Density-matrix conditions for a C₁₀H₁₀ non-Kekulé diradical with one square in the Hubbard model

The molecule is C₁₀H₁₀, with the SMILES [CH2]C([CH2])=CC=CC1=CC=C1. Its 10 carbons, numbered in that order, have one π orbital each, and the 10 bonds are 1–2–3, 4–5–…–10, 2–4 and 7–10. The Hamiltonian is H = −t Σ hᵢⱼ + U Σ nᵢ↑nᵢ↓, where hᵢⱼ = Σσ (c†ᵢσ cⱼσ + h.c.) hops along a bond. Here t = 1 and U = 6, so energies are in units of t.

We bound E₀, the lowest energy of this finite lattice model with 10 π electrons and any spin, by minimizing ⟨H⟩ under conditions that every two-electron density matrix obeys. The dual solutions are verified in interval arithmetic.

Bounds are rounded outwards (lower ones down, upper ones up, after a tiny safety margin that can shift even round values). Gaps, gains and their percentages come from the printed numbers.

The Hückel levels are ±2.201, ±1.873, ±1.222, ±0.397 and 0 (twice), so 10 free electrons leave an open shell, with two in the two orbitals at 0. The best determinant found, with Sᶻ = 1, gives E₀ ≤ −3.187 and a Lanczos vector of spin 1 over 63,504 determinants gives E₀ ≤ −3.977, a correlation energy of 0.790.

Averaged over spin rotations and the four permutations of the atoms that preserve H, the one- and two-electron density matrices have 1331 distinct entries, which fix ⟨H⟩ and are tied by ⟨Σnᵢ⟩ = 10 and ⟨c†c(Σnᵢ − 10)⟩ = 0. Condition D asks for ⟨A†A⟩ ≥ 0 for every combination A of products cc, which gives blocks of 55 singlet and 45 triplet pairs. Alone, it lets all 45 electron pairs take the ground state of two electrons with the one-body terms divided by 9. That energy is at least −0.4535 for a singlet and −0.4526 for a triplet, so E₀ ≥ 45×(−0.4535) = −20.4075. This puts 6.86 electrons in one orbital.

Q does the same for c†c†, and G for c†c less a constant, with 100 charge and 100 spin operators. T1 and T2 ask for ⟨A†A + AA†⟩ ≥ 0 with A made of ccc or of c†cc, in which three-electron terms cancel; T2 has 1000 spin-½ and 450 spin-3/2 operators. Symmetry splits the blocks further.

conditions | largest block | seconds | E₀ ≥ | gap/correlation energy
DQ | 38 | 1.9 | −6.875 | 367%
DG | 66 | 5.0 | −4.522 | 69%
DQG | 66 | 6.4 | −4.465 | 62%
DQG + T1 | 184 | 22 | −4.242 | 34%
DQG + T2 terms within a bond | 66 | 6.6 | −4.445 | 59%
DQG + T2 terms on any two atoms | 182 | 11 | −4.182 | 26%
DQG + T1 + T2 | 560 | 270 | −4.081 | 13%

The optima found violate the missing conditions by these lowest eigenvalues, for A with a unit vector of coefficients over distinct products of spin orbitals.

optimum | Q (singlet, triplet) | G (charge, spin) | T1 (spin ½, 3/2) | T2 (spin ½, 3/2)
D | −3.9, −3.9 | −18, −27 | −4.0, −4.0 | −27, −27
DQ | imposed | −0.92, −0.86 | −0.26, −0.17 | −0.98, −0.95
DG | −0.055, −0.014 | imposed | −0.089, −0.052 | −0.11, −0.080
DQG | imposed | imposed | −0.15, −0.045 | −0.18, −0.083
DQG + T1 | imposed | imposed | imposed | −0.037, −0.039

A most violated T2 operator at the DQG optimum has 5%, 48% and 47% of its weight on one, two and three atoms. Of the 0.384 that T1 and T2 gain together, T1 alone brings 58% and T2 within bonds 5%. Taking one block out of DQG lowers its unrounded bound by 0.397 for G's spin block, 0.157 for G's charge block, 0.052 for D's singlets and 0.052 for Q's singlets, and by under 0.001 for D's triplets or Q's triplets. Some of the uncertified optimal moments compare with the symmetry-averaged trial state's as follows.

moment | DQ | DQG | all five | trial state
⟨n₁↑n₁↓⟩ | 0.027 | 0.031 | 0.032 | 0.031
⟨n₂↑n₂↓⟩ | 0.048 | 0.071 | 0.077 | 0.075
⟨n₄↑n₄↓⟩ | 0.036 | 0.053 | 0.057 | 0.054
⟨n₅↑n₅↓⟩ | 0.042 | 0.060 | 0.061 | 0.060
⟨n₆↑n₆↓⟩ | 0.039 | 0.055 | 0.059 | 0.056
⟨h₁₂⟩ | 1.055 | 0.784 | 0.771 | 0.771
⟨h₂₄⟩ | 0.588 | 0.699 | 0.652 | 0.595
⟨h₄₅⟩ | 1.270 | 0.874 | 0.852 | 0.836
⟨h₅₆⟩ | 0.810 | 0.805 | 0.773 | 0.749
⟨h₆₇⟩ | 1.145 | 0.810 | 0.771 | 0.717
⟨S₁·S₂⟩ | −0.997 | −0.409 | −0.379 | −0.381
⟨S₂·S₄⟩ | −0.326 | −0.299 | −0.255 | −0.229
⟨S₄·S₅⟩ | −1.310 | −0.447 | −0.422 | −0.426
⟨S₅·S₆⟩ | −0.583 | −0.383 | −0.357 | −0.356
natural occupation 4 | 1.656 | 1.290 | 1.252 | 1.231
natural occupation 5 | 1.000 | 1.000 | 1.000 | 1.000
natural occupation 6 | 1.000 | 1.000 | 0.999 | 1.000
natural occupation 7 | 0.344 | 0.710 | 0.746 | 0.769

As U varies, the first three rungs give these lower bounds.

U | best determinant | trial spin | E₀ ≤ | DQ | DG | DQG | last gap/correlation energy
−4 | −24.205 | 0 | −25.329 | −180.001 | −25.839 | −25.736 | 36%
1 | −9.167 | 1 | −9.325 | −9.874 | −9.401 | −9.385 | 38%
2 | −7.162 | 1 | −7.645 | −8.948 | −7.874 | −7.832 | 39%
4 | −4.528 | 1 | −5.329 | −7.716 | −5.801 | −5.738 | 51%
8 | −2.438 | 1 | −3.139 | −6.241 | −3.678 | −3.632 | 70%
16 | −1.242 | 1 | −1.665 | −4.665 | −2.075 | −2.058 | 93%